Saturation field of competing exchange on a modulated triangular lattice, J = (0.5, −1, 0.6, 0.5)

Spins 1/2 sit on an infinite triangular lattice with a periodic pattern of couplings. Its 2D cell has three sites (A1, A2, B), and B(−1,1) is B shifted by (−1,1) cells. Each cell's nine bonds form four symmetry classes:
class 1, J₁ = 0.5: A1–A2 (making dimers)
class 2, J₂ = −1: A1–B(−1,1), A2–B(1,0) (making three-site paths)
class 3, J₃ = 0.6: A1–B, A1–B(0,1), A2–B, A2–B(0,1) (making one-dimensional strands)
class 4, J₄ = 0.5: A1–A2(−1,0), A1–A2(−1,1) (making chains)
H = Σ J Sᵢ·Sⱼ − h Σ Sᶻᵢ counts each bond once, with ħ = 1. Bound h*, the least h at which the fully polarized state is a ground state.

Bounds are rounded outwards (lower ones down, upper ones up). Gaps come from the printed bounds.

Let p₁, p₂, p₃, p₄ average the singlet projector Π = 1/4 − S·S by class, and n average ν = 1/2 − Sᶻ. A cell's energy exceeds the polarized state's by −0.5 p₁ + 2p₂ − 2.4 p₃ − p₄ + 3hn. Since 0 ≤ Πᵢⱼ ≤ νᵢ + νⱼ, and the antiferromagnetic couplings sum to 2.7 at A1 and 2.4 at B, h* ≤ 2.7.

Give a magnon, or one flipped spin, the amplitudes u = −1, −1, 1 on A1, A2, B, changing sign with each step along the first axis. A bond's Π is then (Δu)²/2, and by class Σ(Δu)² is 0, 0, 4 × 2² = 16 and 2 × 2² = 8. So h* ≥ (0.6 × 16 + 0.5 × 8)/(2 × 3) = 34/15 > 2.266.

This optimized state lies below the polarized one for h under its entry, by interval arithmetic.
state | h* ≥
one magnon, with Bloch phases (180°, 0°) per cell | 2.269
A search for compact bound states of two, three or four magnons found none that beats one magnon.

Spread the coefficients of −0.5 p₁ + 2p₂ − 2.4 p₃ − p₄ + 3hn over a cluster to make an operator W, perhaps with added terms whose weights cancel over equivalent places. If W ≥ 0, then summing its symmetry copies shows that no state lies below the polarized one, so h* ≤ h. Here is one of 12 clusters tried with tuned weights, the best trade-off of bound and simplicity in its size range:
I, a triangle with two of its nine neighbours: A1, A2, B, A2(−1,0), A1(1,−1)
The table has the best h at which a search by Newton's method certified each, to 0.001, with the number of free weights in brackets.
cluster | sites | equal weights | tuned weights | added pair terms | added three-site terms | gap relative to 2.269 | seconds
I | 5 | 2.777 | 2.270 (1) | none free | none free | 0.044% | 0.3

At h = 2.27, number the sites of I from 1 to 5 and share out these weights evenly:
Π, class 1, total −0.5: −0.5 over 1–2
Π, class 2, total 2: 2 over 3–4, 3–5
Π, class 3, total −2.4: −2.4 over 1–3, 2–3
Π, class 4, total −1: −1 over 1–4, 2–5
ν, A sites, total 4.54: 3.5 over 1, 2; 1.04 over 4, 5
ν, B sites, total 2.27: 2.27 over 3
With 1 to 5 flipped spins, W's lowest levels are 0.00026, 0.31, 1.0, 3.3, 6.8. Interval Cholesky factorization proves W ≥ 0.00025 outside the polarized state, where it vanishes, so h* ≤ 2.27.

So 2.269 ≤ h* ≤ 2.270. The two sides are only 0.001 apart.